Bound states of a waveguide link with two leads

· · A B · C · ↑
↑ · · D E F G H
I J K L M · N ·
O P · Q R · · ·

The lettered columns are 2, 2, 1, 2, 1, 2, 2 and 1 wide, and the rows, from the top, 1, 2, 1 and 2 high. Each arrow continues its row or column to infinity. With hard walls, bound the eigenvalues λₙ of −∇² below the continuum.

Bounds are rounded outwards (lower ones down, upper ones up). Gaps and binding energies come from the printed numbers.

The leads are 1 and 2 wide, so the continuum's edge is π²/4 = 2.467401. Hersch's method gives each shared border its own number p, and adds p∫ψ² over that border to the energy on one side and −p∫ψ² on the other, which changes nothing in total. Each piece then separates into intervals with these Robin coefficients at their ends (∞ at walls), and λ₁ is at least the lowest piece's level. The table gives each interval's two coefficients and its ground state, with rounded constants and coordinates measured within the piece, and adds up the exact levels, each rounded down.

piece | x ends: ground state | y ends: ground state | level ≥
A | (∞, −2.96): sinh(2.94x) | (∞, ∞): sin(πy) | −8.665 + 9.869 = 1.204
B | (2.96, ∞): sin(1.36(2−x)) | (−1.21, ∞): sinh(0.811(1−y)) | 1.838 − 0.658 = 1.180
C | (∞, ∞): sin(πx/2) | (−1.39, ∞): sinh(1.12(1−y)) | 2.467 − 1.266 = 1.201
D | (∞, 0.31): sin(0.944x) | (−0.05, 1.21): sin(0.532(2−y) + 0.41) | 0.891 + 0.282 = 1.173
E | (−0.31, 0.55): sin(0.254(1−x) + 0.43) | (0.63, ∞): sin(1.05(2−y)) | 0.064 + 1.112 = 1.176
F | (−0.55, 0.59): sinh(0.545(2−x) + 1.6) | (∞, 1.39): sin(1.21y) | −0.298 + 1.469 = 1.171
G | (−0.59, 1.21): sinh(0.540(2−x) + 0.48) | (1.39, ∞): sin(1.21(2−y)) | −0.292 + 1.469 = 1.177
H | (−1.21, ∞): sinh(0.811(1−x)) | (∞, 2.95): sin(1.36y) | −0.658 + 1.837 = 1.179
I | (∞, 0.7): sin(1.07x) | (−0.52, 1.14): sin(0.150(1−y) + 0.13) | 1.153 + 0.022 = 1.175
J | (−0.7, −1.36): cosh(1.39x − 0.55) | (0.35, ∞): sin(1.77(1−y)) | −1.938 + 3.120 = 1.182
K | (1.36, −2.94): cosh(2.95x + 0.50) | (∞, ∞): sin(πy) | −8.679 + 9.869 = 1.190
L | (2.94, 0.35): sin(0.843x + 0.28) | (0.47, 0.05): cos(0.679y − 0.61) | 0.710 + 0.461 = 1.171
M | (−0.35, ∞): sin(1.31(1−x)) | (0.36, −0.63): cosh(0.738y + 0.53) | 1.715 − 0.545 = 1.170
N | (∞, ∞): sin(πx/2) | (∞, −1.39): sinh(1.12y) | 2.467 − 1.266 = 1.201
O | (∞, −0.41): sin(0.361x) | (∞, 0.52): sin(1.02y) | 0.130 + 1.042 = 1.172
P | (0.41, ∞): sin(0.983(2−x)) | (∞, −0.35): sin(0.460y) | 0.966 + 0.211 = 1.177
Q | (∞, 0.65): sin(1.06x) | (∞, −0.47): sin(0.211y) | 1.124 + 0.044 = 1.168
R | (−0.65, ∞): sin(0.990(1−x)) | (∞, −0.36): sin(0.446y) | 0.979 + 0.198 = 1.177

The lead at I, with p = −1.14, has π²/4 − 1.14² ≥ 1.167 and the lead at H, with p = −2.95, has π² − 2.95² ≥ 1.167. So λ₁ ≥ 1.167.

Cutting off a lead 1.5 widths down with a Robin wall of coefficient κ leaves a tail that costs at least its threshold minus κ². So λₙ is at least the smaller of that and the cut region's n-th level, which finite elements bound by Lehmann–Goerisch. The same functions, with tails that decay at the rate κ, give upper bounds. Binding is the edge minus the upper bound.

n | widest lead's κ | lower | upper | binding/edge | gap/binding
1 | 1.086 | 1.28763 | 1.28766 | 47.8% | 0.0025%
2 | 0.9559 | 1.55337 | 1.55339 | 37.0% | 0.0022%
3 | 0.7289 | 1.93582 | 1.93590 | 21.5% | 0.015%
4 | 0.4181 | 2.29245 | 2.29250 | 7.09% | 0.029%

Neumann cuts at the arrows' tails (Robin ones in narrower leads) leave level 5 at or above 2.725, so exactly four levels lie below the edge. The maps give the trial probabilities in percent (uncertified), with the sign of ψ, or ± where both signs matter.

n = 1, with under 1% in the leads:
 ·  · <1  1  · <1  ·  ·
 ·  ·  · 32 13  4 <1 <1
<1 <1 <1 25  6  · <1  ·
<1 <1  · 15  4  ·  ·  ·

n = 2, with 4% in the leads:
  ·   ·  <1  <1   ·  <1   ·   ·
  ·   ·   ·  <1  <1  <1  <1  <1
+18  +9  <1  <1  <1   ·  <1   ·
+37 +32   ·  <1  <1   ·   ·   ·

n = 3, with under 1% in the leads:
  ·   ·  <1  <1   ·  +4   ·   ·
  ·   ·   ·  ±1  +4 +41 +35  +2
 <1  <1  <1  −3  <1   ·  +3   ·
 <1  <1   ·  −6  −1   ·   ·   ·

n = 4, with under 1% in the leads:
  ·   ·  <1  −2   ·  <1   ·   ·
  ·   ·   · −21 −10  ±3 +19  +2
 <1  <1  <1  +5  ±1   ·  +2   ·
 <1  <1   · +28  +7   ·   ·   ·